Two-electron density-matrix bounds for HCN⁺ with C–N at 1.5 Å, (7e, 8o)

The model geometry is linear, with these bond lengths in Å: C–N 1.21; C–H 1.11. From there C–N is set to 1.5 Å, the pieces moving rigidly. H is the Coulomb Hamiltonian of 7 electrons in the 8 natural orbitals of a ²B₁ CASSCF/cc-pVDZ solution, with 3 inner orbitals (3 a₁) kept full. This finite model is defined by its integrals in double precision, and its lower bounds say nothing about the continuum.

Orbitals (C2v labels; main atomic weights):
1 (a₁): σ(C–H); C 2s 39%, H 1s 33%
2 (a₁): σ(C–N); N 2p 54%, C 2p 25%
3 (b₂): π(C–N); N 2p 56%, C 2p 44%
4 (b₁): π(C–N); N 2p 69%, C 2p 31%
5 (b₂): π*(C–N); C 2p 55%, N 2p 44%
6 (a₁): σ*(C–N); N 2p 40%, C 2s 30%
7 (b₁): π*(C–N); C 2p 68%, N 2p 30%
8 (a₁): σ*(C–H); H 1s 55%, C 2p 29%

The determinant Φ with occupations |22210000⟩ and unpaired spins up lies at −92.3222 hartree. E is H's lowest doublet eigenvalue, in millihartree (mEh) from there, and −E will be called the correlation energy. How closely does each positivity condition bound E, and what does it forbid?

Energy bounds are rounded outwards (lower ones down, upper ones up). The gaps and percentages that follow come from the printed numbers, and are rounded down where marked ≥.

⟨H⟩ is linear in the one- and two-electron density matrices (the moments), so its minimum under conditions that every state obeys is a lower bound, here certified in interval arithmetic. The minimizing moments are called the optimum. With annihilators a, occupations n = a†a and their total N, ⟨B†B⟩ ≥ 0 for any linear combination B of monomials aa (D), a†a† (Q) or a†a (G). For aaa (T1) or a†aa (T2), the three-electron terms cancel in ⟨B†B + BB†⟩ ≥ 0. With S_z = S = 1/2, the sum rules are ⟨X(N↑ − 4)⟩ = ⟨X(N↓ − 3)⟩ = ⟨XS₊⟩ = 0 for X = 1 or a†a. They fix 6 ↑↑, 12 ↑↓ and 3 ↓↓ electron pairs, and 6, 20 and 10 hole pairs. The 876 distinct moments fill blocks of these sizes.
operators | A₁ | A₂ | B₁ | B₂
D, Q, ΔS_z = 0 | 24 | 8 | 16 | 16
D, Q, ΔS_z = ±1 | 8 | 4 | 8 | 8
G, ΔS_z = 0 | 48 | 16 | 32 | 32
G, ΔS_z = ±1 | 24 | 8 | 16 | 16
T1, ΔS_z = ±1/2 | 64 | 48 | 56 | 56
T1, ΔS_z = ±3/2 | 12 | 16 | 14 | 14
T2, ΔS_z = ±1/2 | 224 | 144 | 184 | 184
T2, ΔS_z = ±3/2 | 64 | 48 | 56 | 56

H couples Φ by V = 189 mEh to a function with occupations |22012000⟩ that lies Δ = 487 above it, so those two alone reach about Δ/2 − √(V² + Δ²/4) = −65. Full CI (588 ²B₁ functions) gives a state Ψ with the leading weights |22210000⟩ 0.861, |22012000⟩ 0.049, |22101010⟩ 0.024, |21111100⟩ 0.017, |21200110⟩ 0.0096, |20210200⟩ 0.0066 and occupations 1.974, 1.944, 1.835, 0.962, 0.164, 0.056, 0.049, 0.017. Another doublet lies only about 2.3 mEh higher, so an optimum may resemble a mixture of states more than Ψ. Ψ proves E ≤ −179.09 and is numerically exact, so a lower bound's gap to that is its own slack. Among cheaper upper bounds, CISD (78 functions) gives −160.9, CISDT (248 functions) gives −163.6 and CISDTQ (460 functions) gives −178.49, with excitations counted by orbital occupations.

In the ladder, Pauli caps each spin orbital at one electron. An eigenvalue is the least value of a condition's mean square over B with coefficients of norm 1, and the last column has those below −10⁻⁵ of the next two conditions, at each optimum.
conditions | E ≥ | gap | gap over −E | seconds | eigenvalues
D | −3831 | 3651.91 | 2039% | 0.5 | Q −2.5, G −8.8
D+Pauli | −2649 | 2469.91 | 1379% | 0.5 | Q −1.0, G −4.5
DQ | −1357 | 1177.91 | 658% | 0.4 | G −1.8, T1 −0.47
DG | −219.6 | 40.51 | 23% | 0.6 | Q −0.038, T1 −0.040
DQG | −213.5 | 34.41 | 19% | 0.6 | T1 −0.026, T2 −0.031
DQG+T1 | −197.31 | 18.22 | 10% | 1.4 | T2 −0.012
DQG+T2 | −182.58 | 3.49 | 1.9% | 8.6 | T1 −0.0022
DQG+T1+T2 | −182.44 | 3.35 | 1.9% | 7.9 | –

D alone lets orbital 1 [σ(C–H)] hold 3.44 electrons, and Pauli closes 32% of the D gap.

The D+Pauli optimum violates Q, for example on orbital 1 [σ(C–H)]. For B = a†₁↑a†₁↓, B†B = (1−n₁↑)(1−n₁↓) = 1 − n₁↑ − n₁↓ + n₁↑n₁↓ has the mean 0.009 in Ψ, but −0.976 in that optimum. In all, Q closes 52% of the D+Pauli gap. Imposing this inequality alone gives E ≥ −2078, or 44% of the gain from Q.

The DQ optimum violates G, for example on orbitals 3, 4 [π(C–N)] and 5, 7 [π*(C–N)]. Take B₁ = a†₄↑a₇↑ and B₂ = a†₃↓a₅↓.
rounded mean of | Ψ | DQ
B₁†B₁ = (1−n₄↑)n₇↑ = n₇↑ − n₄↑n₇↑ | 0.037 | −0.077
B₂†B₂ = (1−n₃↓)n₅↓ = n₅↓ − n₃↓n₅↓ | 0.081 | −0.103
B₁†B₂ = a†₇↑a₄↑a†₃↓a₅↓ = −a†₃↓a†₇↑a₅↓a₄↑ | −0.025 | 0.449
The last column's −0.103 for B₂ is already impossible, and the cross term makes it worse. For B = B₁ − B₂, ⟨B†B⟩ = −0.077 − 0.103 − 2×0.449 = −1.078, against 0.168 in Ψ. In all, G closes 97% of the DQ gap. Imposing this 2×2 block alone gives E ≥ −1354, or 0.3% of the gain from G. All of G on these 4 orbitals gives E ≥ −1244, or 9.9% of that gain.

The DG optimum violates Q, for example on orbitals 2 [σ(C–N)], 3 [π(C–N)], 5 [π*(C–N)] and 6 [σ*(C–N)]. Take B₁ = a†₆↑a†₆↓, B₂ = a†₅↑a†₅↓, B₃ = a†₃↑a†₃↓ and B₄ = a†₂↑a†₂↓.
rounded mean of | Ψ | DG
B₁†B₁ = (1−n₆↑)(1−n₆↓) = 1 − n₆↑ − n₆↓ + n₆↑n₆↓ | 0.9541 | 0.9482
B₂†B₂ = (1−n₅↑)(1−n₅↓) = 1 − n₅↑ − n₅↓ + n₅↑n₅↓ | 0.8929 | 0.8991
B₃†B₃ = (1−n₃↑)(1−n₃↓) = 1 − n₃↑ − n₃↓ + n₃↑n₃↓ | 0.0572 | 0.0585
B₄†B₄ = (1−n₂↑)(1−n₂↓) = 1 − n₂↑ − n₂↓ + n₂↑n₂↓ | 0.0110 | 0.0185
B₁†B₂ = a₆↓a₆↑a†₅↑a†₅↓ = a†₅↑a†₅↓a₆↓a₆↑ | 0.0079 | 0.0180
B₁†B₃ = a₆↓a₆↑a†₃↑a†₃↓ = a†₃↑a†₃↓a₆↓a₆↑ | −0.0255 | −0.0280
B₁†B₄ = a₆↓a₆↑a†₂↑a†₂↓ = a†₂↑a†₂↓a₆↓a₆↑ | −0.0899 | −0.1093
B₂†B₃ = a₅↓a₅↑a†₃↑a†₃↓ = a†₃↑a†₃↓a₅↓a₅↑ | −0.2169 | −0.1382
B₂†B₄ = a₅↓a₅↑a†₂↑a†₂↓ = a†₂↑a†₂↓a₅↓a₅↑ | −0.0188 | −0.0433
B₃†B₄ = a₃↓a₃↑a†₂↑a†₂↓ = a†₂↑a†₂↓a₃↓a₃↑ | 0.0067 | −0.0128
For B = B₁ + B₂ + 3B₃ + 6B₄, the last column gives ⟨B†B⟩ = 0.9482 + 0.8991 + 9×0.0585 + 36×0.0185 + 2×0.0180 − 6×0.0280 − 12×0.1093 − 6×0.1382 − 12×0.0433 − 36×0.0128 = −0.2134, against 0.2560 in Ψ. In all, Q closes 15% of the DG gap. Imposing this 4×4 block alone gains next to nothing. All of Q on these 4 orbitals gains next to nothing.

The DQG optimum violates T1, for example on orbitals 3 [π(C–N)] and 5 [π*(C–N)]. For B = a₅↑a₃↓a₃↑ (braces are anticommutators), {B†, B} = n₃↑n₃↓n₅↑ + (1−n₃↑)(1−n₃↓)(1−n₅↑) = 1 − n₃↑ − n₃↓ − n₅↑ + n₃↑n₃↓ + n₃↑n₅↑ + n₃↓n₅↑ has the mean 0.003 in Ψ, but −0.012 in that optimum. In all, T1 closes 47% of the DQG gap. Imposing this inequality alone gains next to nothing. All of T1 on these 2 orbitals gains next to nothing.

The DQG optimum violates T2, for example on orbitals 3, 4 [π(C–N)] and 7 [π*(C–N)]. For B = a†₃↓a₇↑a₄↑, {B†, B} = (1−n₃↓)n₄↑n₇↑ + n₃↓(1−n₄↑)(1−n₇↑) = n₃↓ − n₃↓n₄↑ − n₃↓n₇↑ + n₄↑n₇↑ has the mean 0.003 in Ψ, but −0.011 in that optimum. In all, T2 closes 90% of the DQG gap. Imposing this inequality alone gains next to nothing. All of T2 on these 3 orbitals gains next to nothing.

The DQG+T1 optimum violates T2, for example on orbitals 3, 4 [π(C–N)], 5 [π*(C–N)], 6 [σ*(C–N)] and 7 [π*(C–N)]. Take B₁ = a†₅↓a₄↑a₃↑, B₂ = a†₆↓a₇↑a₆↑ and B₃ = a†₅↓a₇↑a₅↑, with {B₁†, B₂} = 0.
rounded mean of | Ψ | DQG+T1
{B₁†, B₁} = n₃↑n₄↑(1−n₅↓) + (1−n₃↑)(1−n₄↑)n₅↓ = n₅↓ + n₃↑n₄↑ − n₃↑n₅↓ − n₄↑n₅↓ | 0.8867 | 0.8711
{B₂†, B₂} = n₆↑(1−n₆↓)n₇↑ + (1−n₆↑)n₆↓(1−n₇↑) | 0.0147 | 0.0131
{B₃†, B₃} = n₅↑(1−n₅↓)n₇↑ + (1−n₅↑)n₅↓(1−n₇↑) | 0.0172 | 0.0101
{B₁†, B₃} = [(1−n₅↓) + n₅↓]a†₃↑a†₄↑a₇↑a₅↑ = a†₃↑a†₄↑a₇↑a₅↑ | 0.0762 | 0.0904
{B₂†, B₃} = [n₇↑ + (1−n₇↑)]a†₅↓a†₆↑a₆↓a₅↑ = a†₅↓a†₆↑a₆↓a₅↑ | −0.0062 | −0.0064
For B = B₁ − 3B₂ − 8B₃, the last column gives ⟨B†B + BB†⟩ = 0.8711 + 9×0.0131 + 64×0.0101 − 16×0.0904 − 48×0.0064 = −0.1182, against 0.6030 in Ψ. In all, T2 closes 82% of the DQG+T1 gap. Imposing this 3×3 block alone gives E ≥ −197.29, or 0.1% of the gain from T2. All of T2 on these 5 orbitals gives E ≥ −197.00, or 2.1% of that gain.

The optima's moments, here and above, are uncertified. In this selection, n with no arrow counts both spins, and S is an orbital's spin.
rounded mean of | Ψ | DQG+T1+T2 | DQG+T1 | DQG | DQ
n₁ | 1.974 | 1.971 | 1.963 | 1.952 | 1.324
n₂ | 1.944 | 1.939 | 1.930 | 1.925 | 1.172
n₃ | 1.835 | 1.587 | 1.462 | 1.465 | 1.088
n₄ | 0.962 | 1.184 | 1.300 | 1.299 | 1.080
n₅ | 0.164 | 0.146 | 0.139 | 0.144 | 0.747
n₆ | 0.056 | 0.061 | 0.067 | 0.070 | 0.570
n₇ | 0.049 | 0.094 | 0.118 | 0.120 | 0.693
n₈ | 0.017 | 0.018 | 0.021 | 0.027 | 0.325
a†₅↑a†₅↓a₃↓a₃↑ | −0.217 | −0.163 | −0.138 | −0.144 | −0.204
a†₆↑a†₆↓a₂↓a₂↑ | −0.090 | −0.093 | −0.102 | −0.100 | −0.186
a†₈↑a†₈↓a₁↓a₁↑ | −0.066 | −0.066 | −0.076 | −0.080 | −0.039
S₃·S₅ | −0.022 | −0.013 | −0.011 | −0.008 | 0.347
S₂·S₆ | −0.016 | −0.016 | −0.016 | −0.017 | 0.006

So −182.44 ≤ E ≤ −179.09. CISD provably holds at least 160.9/213.5 ≥ 75.3% of the correlation energy by DQG, and 160.9/182.44 ≥ 88.1% by DQG+T1+T2.